Bottom of the lowest band, from local energies, in a base-centred orthorhombic lattice with space group Ccce

A particle in the infinite continuum has H = −∇² + V, where

V = −20 C₁ − 10 C₂
C₁ = cos x sin y sin z
C₂ = sin x cos y sin 2z

The coordinates are the phases bᵢ·r of the conventional cell's reciprocal basis, so ∇² = ∂x² + 1.5∂y² + 2∂z², with energies in units of ħ²b₁²/2m. Reciprocal vectors G = (h, j, l) have integer entries with h + j even, and |G|² = h² + 1.5j² + 2l². Bound the least energy E₀, which is measured from V's mean.

Bounds are rounded outwards (lower ones down, upper ones up). Percentages come from the printed numbers.

Term by term V ≥ −(20×1 + 10×1) = −30, and subdividing the cell proves V ≥ v = −20.1. To improve on E₀ ≥ −20.1, write H = (∇ + ∇S)†·(∇ + ∇S) + ε, with S real and periodic. Here ε = V + ∇²S − |∇S|² is the local energy of exp(−S). The first term is nonnegative and annihilates exp(−S), so min ε ≤ E₀ ≤ max ε (Barta).

Build S from C₁ and C₂. Each symmetrized wave C below has −∇²C = tC, so its coefficient in ∇Cᵢ·∇Cⱼ is that in CᵢCⱼ times (tᵢ + tⱼ − t)/2.

wave | t | size at most
C₁ | 4.5 | 1
C₂ | 10.5 | 1
C₃ = cos 2x | 4 | 1
C₄ = cos 2y | 6 | 1
C₅ = cos 2z | 8 | 1
C₆ = cos 2x cos 2y | 10 | 1
C₇ = sin 2x sin 2y cos z | 12 | 1
C₈ = cos 2x cos 2z | 12 | 1
C₉ = cos 2y cos 2z | 14 | 1
C₁₀ = cos 2x cos 2y cos 2z | 18 | 1
C₁₁ = sin 2x sin 2y cos 3z | 28 | 1
C₁₂ = cos 4z | 32 | 1
C₁₃ = cos 2x cos 4z | 36 | 1
C₁₄ = cos 2y cos 4z | 38 | 1
C₁₅ = cos 2x cos 2y cos 4z | 42 | 1

C₁² = 1/8 + (1/8) C₃ − (1/8) C₄ − (1/8) C₅ − (1/8) C₆ − (1/8) C₈ + (1/8) C₉ + (1/8) C₁₀, so |∇C₁|² = 9/16 + (5/16) C₃ − (3/16) C₄ − (1/16) C₅ + (1/16) C₆ + (3/16) C₈ − (5/16) C₉ − (9/16) C₁₀
C₁C₂ = (1/8) C₇ − (1/8) C₁₁, so ∇C₁·∇C₂ = (3/16) C₇ + (13/16) C₁₁
C₂² = 1/8 − (1/8) C₃ + (1/8) C₄ − (1/8) C₆ − (1/8) C₁₂ + (1/8) C₁₃ − (1/8) C₁₄ + (1/8) C₁₅, so |∇C₂|² = 21/16 − (17/16) C₃ + (15/16) C₄ − (11/16) C₆ + (11/16) C₁₂ − (15/16) C₁₃ + (17/16) C₁₄ − (21/16) C₁₅

For S = s₁C₁ + s₂C₂, ε has mean −0.5625 s₁² − 1.3125 s₂², and its terms include C₁ times −20 − 4.5 s₁ and C₂ times −10 − 10.5 s₂.

The coefficients −40/9 and −20/21 would make ∇²S cancel V. Tuned for a term-by-term estimate, S = −1.1 C₁ − 0.6 C₂ gives
ε = −1.153125 − 15.05 C₁ − 3.7 C₂ + 0.004375 C₃ − 0.110625 C₄ + 0.075625 C₅ + 0.171875 C₆ − 0.2475 C₇ − 0.226875 C₈ + 0.378125 C₉ + 0.680625 C₁₀ − 1.0725 C₁₁ − 0.2475 C₁₂ + 0.3375 C₁₃ − 0.3825 C₁₄ + 0.4725 C₁₅.
The waves add up to at most 23.159 in size, so E₀ ≥ −24.32, which is no better than v.

Tuned for the true minimum, S = −1.9 C₁ − 0.3 C₂ gives
ε = −2.14875 − 11.45 C₁ − 6.85 C₂ − 1.0325 C₃ + 0.5925 C₄ + 0.225625 C₅ − 0.16375 C₆ − 0.21375 C₇ − 0.676875 C₈ + 1.128125 C₉ + 2.030625 C₁₀ − 0.92625 C₁₁ − 0.061875 C₁₂ + 0.084375 C₁₃ − 0.095625 C₁₄ + 0.118125 C₁₅.
At (0, π/2, π/2), ε ≈ −11.45, and subdivision proves −11.76 ≤ ε ≤ 11.5 everywhere.

Since min ε is concave in S, it can be maximized numerically, and then proved by subdivision. The listed waves join S in order of their terms' sizes in the last ε above. The shortfall is measured from the upper end of −9.482 ≤ E₀ ≤ −9.481, which Ritz's method and a Schur complement give in 504 fully symmetric functions (the ground state is positive, so it has that symmetry).

waves in S | rounded coefficients of C₁, C₂ | E₀ ≥ | relative shortfall | time
C₁ and C₂ | −1.9, −0.29 | −11.75 | 24% | 0.1 s
+ C₉, C₁₀ | −2.5, −0.37 | −10.83 | 14% | 0.7 s
+ C₃, C₈, C₁₁ | −2.6, −0.50 | −10.22 | 7.8% | 0.4 s
+ C₄, C₅, C₆, C₇, C₁₂, C₁₃, C₁₄, C₁₅ | −2.7, −0.46 | −9.90 | 4.4% | 0.7 s
+ 15 more from the previous row's ε | −3.0, −0.55 | −9.65 | 1.8% | 1.3 s

Add one wave to C₁ and C₂ and optimize again, for six of the 13 others. C₃ with a rounded coefficient of −0.19 gives E₀ ≥ −11.04 (removing 31% of the shortfall), C₄ with 0.063 gives −11.38 (16%), C₈ with −0.047 gives −11.36 (17%), C₉ with 0.10 gives −10.96 (35%) and C₁₀ with 0.12 gives −10.95 (35%). C₁₁ removes little or nothing.

Second-order perturbation theory gives −20²×(1/8)/4.5 − 10²×(1/8)/10.5 ≈ −12.30, which is provably too low, by about 30% of |E₀|.